The dipole moment μ_z of psoralen from energy bounds alone

Psoralen, C₁₁H₆O₃, has the SMILES O=c1ccc2cc3ccoc3cc2o1, whose order numbers its heavy atoms. It is held planar, with these (y, z) in Å: O1 (1.30, 4.32), C2 (0.67, 3.29), C3 (−0.79, 3.17), C4 (−1.40, 1.96), C5 (−0.63, 0.74), C6 (−1.22, −0.54), C7 (−0.40, −1.66), C8 (−0.60, −3.10), C9 (0.64, −3.65), O10 (1.63, −2.69), C11 (1.00, −1.48), C12 (1.63, −0.25), C13 (0.78, 0.86), O14 (1.38, 2.09). Hydrogens lie on the outer bisectors, with C–H = 1.09 Å. Ĥ is the Coulomb Hamiltonian of 16 π electrons (80 more are frozen) in 10 orbitals: π₁² π₂² π₃² π₄² π₅² π₆² π₇² π₈² of Hartree–Fock (RHF) in 6-31G, and the lowest 2 of the 6 virtual π combinations closest to the STO-3G space. Its rounded integrals define a finite-basis problem, not the continuum one. Energies are in mEh, with totals counted from E(RHF) = −644.341 Eh. The Fock levels are π₁ −670 (29% on O14), π₂ −655 (37% on O10), π₃ −538 (24% on O1), π₄ −504 (26% on O14), π₅ −439 (20% each on C4 and C7), π₆ −418 (22% on C12), π₇ −333 (21% on C6), π₈ −314, π₉ 118 (23% on C4) and π₁₀ 168 (26% on C13). Percentages are uncertified weights of orbitals on atoms and, below, of vectors in excitations i → a of the RHF determinant (only the largest are listed).

ψ is the lowest of 825 ¹A′ states (in Cs), and A is the dipole moment μ_z, Σqz over all charges q, about the centre of nuclear charge (in D). Operators are projected on these states. Enclose ⟨A⟩ in ψ from the concavity of the lowest energy of Ĥ + λA, using a sharp floor under the second level and these trial states, found anew at each λ in fixed orbitals: Ritz vectors in the Hartree–Fock determinant's Krylov spaces. Bounds are rounded outwards. Widths are taken from the printed bounds; other table entries, intermediate steps and diagnostics use unrounded values.

As exceptions, the worked example's bounds on ⟨A⟩, its δ, each λ* and ratios quoted in the text come from the printed numbers. The Ritz bound U is rounded up, and Temple's L down.

Shell by shell, RHF gives −6.504 (frozen electrons) − 2×0.840 (π₁) + 2×3.962 (π₂) − 2×5.551 (π₃) − 2×7.300 (π₄) + 2×1.479 (π₅) + 2×4.769 (π₆) + 2×0.683 (π₇) + 2×3.439 (π₈) ≈ −5.22. A's spectrum lies between A₋ = −68 and A₊ = 60. With ψ as a trial state, the lowest ¹A′ level of Ĥ + λ(A + 5.2) obeys E₀(λ) ≤ E₀(0) + λ(⟨A⟩ + 5.2). So ⟨A⟩ is enclosed by a Ritz bound U ≥ E₀(0) and Temple's L = E − σ²/(β − E) ≤ E₀(±λ), where E and σ are a trial state's mean energy and spread. β is the second level (at λ = 0, 72% π₈ → π₉) rounded down, and is proved by an untimed Cholesky factorization after lifting the lowest state. λ is in mEh per D.

Krylov 4 (4 functions) has U = −26.699. At λ = 2, L = −27.5289 − 15.093²/(218 + 27.5289) ≈ −28.457, so ⟨A⟩ ≥ −5.2 + (−28.457 + 26.699)/2 ≈ −6.1. At λ = −2, L = −27.7926 − 16.676²/(235 + 27.7926) ≈ −28.851, so ⟨A⟩ ≤ −5.2 + (−26.699 + 28.851)/2 ≈ −4.1.
λ | E | σ | β | L | ⟨A⟩
−10 | −52.342 | 44.1 | 176 | −60.858 | ≤ −1.7
−5 | −33.158 | 26.2 | 229 | −35.784 | ≤ −3.3
−2 | −27.793 | 16.7 | 235 | −28.851 | ≤ −4.1
−1 | −27.004 | 14.5 | 234 | −27.809 | ≤ −4.0
−0.5 | −26.792 | 13.8 | 232 | −27.525 | ≤ −3.5
0 | −26.700 | 13.4 | 230 | −27.396 | –
0.5 | −26.727 | 13.3 | 228 | −27.421 | ≥ −6.7
1 | −26.874 | 13.6 | 225 | −27.605 | ≥ −6.2
2 | −27.529 | 15.1 | 218 | −28.457 | ≥ −6.1
5 | −32.485 | 24.9 | 188 | −35.298 | ≥ −7.0
10 | −51.379 | 46.6 | 109 | −64.934 | ≥ −9.1

Summed over excited states, the uncertified curvature −E₀″(0) is χ = 2×3.06²/257 (72% π₈ → π₉) + 2×4.07²/288 (68% π₇ → π₉) + 2×5.93²/329 (41% π₇ → π₁₀) + 2×3.93²/338 (43% π₈ → π₁₀) + … ≈ 0.532. If the uncertainty δ = U − L(0) = 0.697 and χ stayed constant, ±λ would give a width of 2δ/λ + χλ, which is least, 1.7, at λ* = √(1.394/0.532) ≈ 1.6. Of the actual 2.0, rounding aside, about 54% comes from curvature, 37% from the errors of L and the rest from the error of U. Upper bounds E cannot replace L: doing so at λ = ±0.05 would claim [−5.1474, −5.1235], and miss the true −5.1153.

For each trial space, trying round λ in a range set by λ*, the excitation gap and A's spread, and with the width in units of 0.107, the distance from RHF's −5.222 to the uncertified true −5.115:
trial | dimension | ms each | δ | λ* | best λ tried | lower | upper | width
RHF | 1 | <0.1 | 99 | 19 | 5, −10 | −33 | 14 | 440
Krylov 2 | 2 | 0.9 | 12 | 6.7 | ±5 | −10.0 | −0.9 | 85
Krylov 4 | 4 | 2 | 0.70 | 1.6 | ±2 | −6.1 | −4.1 | 19
Krylov 6 | 6 | 2 | 0.060 | 0.47 | ±0.5 | −5.37 | −4.85 | 4.9
Krylov 8 | 8 | 3 | 0.0056 | 0.15 | ±0.2 | −5.20 | −5.03 | 1.6
Krylov 12 | 12 | 4 | 6.0×10⁻⁵ | 0.015 | ±0.02 | −5.124 | −5.106 | 0.17

From Krylov 4 to Krylov 12, δ shrinks 12000-fold and the width 110-fold. The RHF value, −5.2218, is first excluded by Krylov 8, and Krylov 12 proves that correlation in this space raises ⟨A⟩ by 0.097 to 0.116 D. ⟨A⟩ is negative, as Krylov 2 is the first to prove. Of the uncertified shift, 0.107, changes of occupation (chiefly π₅ −0.010, π₇ −0.021, π₈ −0.023, π₉ +0.035 and π₁₀ +0.034) supply −0.078. The other 0.185 is off-diagonal, A_pq times the density matrix, with its largest terms from π₅–π₇ (2×7.09×0.00524 ≈ 0.074), π₇–π₉ (2×4.23×0.00669 ≈ 0.057) and π₈–π₁₀ (2×3.91×(−0.00528) ≈ −0.041).